Two-sided Dirac bounds for a muon bound to a hollow U nucleus

In the continuum in three dimensions (ħ = c = 1, unit mass), the radial Dirac equations are G′ + κG/r = (1 + E − V)F and F′ − κF/r = (1 − E + V)G, with V = −0.672/3.1 for r < 3.1 and −0.672/r beyond. This models a fixed nucleus with Z = 92, with rounded parameters and no other forces, and mc² is taken as 105.7 MeV. Bound the lowest level above −1 for κ = −3 (3d5/2), κ = 2 (3d3/2) and κ = −4 (4f7/2). Errors are relative to the binding energy 1 − E.

Bounds are rounded outwards (lower ones down, upper ones up). Errors come from the printed numbers.

Eliminating F shows that Q = ∫[(G′ + κG/r)²/(1 + E − V) + (1 − E + V)G²] dr vanishes on an eigenfunction. Its denominator is positive for E > −1, as V ≤ 0. Completing the square with any guess y(r) for −F/G gives Q ≥ ∫(1 + y²)(L − E)G² dr, where L = V + (1 − y² + y′ − 2κy/r)/(1 + y²). So E ≥ inf L. Since Q falls as E rises, any G with Q < 0 at a trial energy under 1 puts a level below it (Talman's minimax). Averages are taken in G². From a simple start, and with coefficients from convex optimization, each step adds the term that does best and can be rounded and proved in interval arithmetic, with near ties going to the shorter formula. A few of the others, picked by rank, are compared with it, using unrounded and uncertified optima. The tables give L at a few radii, the lower bound's error, and the time to round and prove it. Errors are measured from the middle of a validated node count's interval.

Take κ = −3 (3d5/2). As V ≥ −0.672/r, E ≥ √(1 − (0.672/3)²) ≥ 0.974589 (0.12%).
1. With y = 0.113442, y′ + 6y/r = 0.680652/r and L ≥ 0.974588, tightest at r = ∞.
A node count gives 0.97461905 < E < 0.97461906.
step | L(5) | L(9.5) | L(15) | L(21) | L(30) | error | time
1 | 0.974590 | 0.974589 | 0.974589 | 0.974589 | 0.974589 | 0.12% | 10 ms
G = r³ e^(−0.23r) has ⟨V⟩ ≈ −0.051489841 and ⟨0.23²/(1.9746226 − V)⟩ ≈ 0.026112339, whose sum is below −0.0253774, so E ≤ 0.9746226 (0.014%). G = r^2.98 e^(−0.227r) has ⟨V⟩ ≈ −0.051159195 and ⟨(0.02/r + 0.227)²/(1.9746218 − V)⟩ ≈ 0.025780894, whose sum is below −0.0253782, so E ≤ 0.9746218 (0.011%). The Schrödinger equation gives about 0.974935, rest mass included, which these bounds exclude even without the node count.

Take κ = 2 (3d3/2).
1. With y = −2.24/r + 0.102, y′ − 4y/r = 11.2/r² − 0.408/r and L ≥ 0.97318, tightest at r ≈ 13.
2. Adding 1/(0.5 + r) removes 88% of the error. That gain would be 98% as large with r/(25 + r²). With y = −0.33/r + 0.11498 − 2.184/(0.5 + r), y′ − 4y/r = 1.65/r² − 0.45992/r + 8.736(2 + 5r)/(r(1 + 2r)²) and L ≥ 0.973899, tightest at r ≈ 13.
3. Adding r e^(−2r) removes 39% of the error. That gain would be 43% as large with e^(−2r). With y = −0.58/r + 0.1144 − 1.921/(0.5 + r) − 3.1r e^(−2r), y′ − 4y/r = 2.9/r² − 0.4576/r + 7.684(2 + 5r)/(r(1 + 2r)²) + 3.1(3 + 2r)e^(−2r) and L ≥ 0.973936, tightest at r ≈ 6.5 and 16.
A node count gives 0.97399362 < E < 0.97399363.
step | L(5) | L(9) | L(14) | L(21) | L(30) | error | time
1 | 0.97899 | 0.97407 | 0.97320 | 0.97392 | 0.97495 | 3.1% | 0.1 s
2 | 0.973990 | 0.973906 | 0.973900 | 0.973903 | 0.973906 | 0.36% | 0.1 s
3 | 0.974197 | 0.973958 | 0.973938 | 0.973947 | 0.973977 | 0.22% | 0.3 s
G = r³ e^(−0.24r) has ⟨V⟩ ≈ −0.05372114 and ⟨(5/r − 0.24)²/(1.97401 − V)⟩ ≈ 0.02773104, whose sum is below −0.02599, so E ≤ 0.97401 (0.063%). G = r^2.91 e^(−0.23r) has ⟨V⟩ ≈ −0.053071190 and ⟨(4.91/r − 0.23)²/(1.9740005 − V)⟩ ≈ 0.027071600, whose sum is below −0.0259995, so E ≤ 0.9740005 (0.026%).

Take κ = −4 (4f7/2). As V ≥ −0.672/r, E ≥ √(1 − (0.672/4)²) ≥ 0.985786995 (0.00041%).
1. With y = 0.0846012 + 0.0000005/(1 + r), y′ + 8y/r = 0.6768096/r + 0.0000005(8 + 7r)/(r(1 + r)²) and L ≥ 0.985786994, tightest at r ≈ 22.
A node count gives 0.985787053 < E < 0.985787054.
step | L(10) | L(17) | L(25) | L(36) | L(50) | error | time
1 | 0.985787003 | 0.985786995 | 0.985786995 | 0.985786995 | 0.985786997 | 0.00042% | 0.1 s
G = r⁴ e^(−0.17r) has ⟨V⟩ ≈ −0.0285599480 and ⟨0.17²/(1.9857876 − V)⟩ ≈ 0.0143474855, whose sum is below −0.0142124, so E ≤ 0.9857876 (0.0038%). G = r^3.94 e^(−0.168r) has ⟨V⟩ ≈ −0.02865374448 and ⟨(0.06/r + 0.168)²/(1.9857871 − V)⟩ ≈ 0.01444081227, whose sum is below −0.0142129, so E ≤ 0.9857871 (0.00033%).

Without the node counts, the best bounds above put E(2) − E(−3) between −0.073 and −0.062 MeV, which fixes the sign of this spin–orbit splitting, and E(−4) − E(2) between 1.2458 and 1.2527 MeV.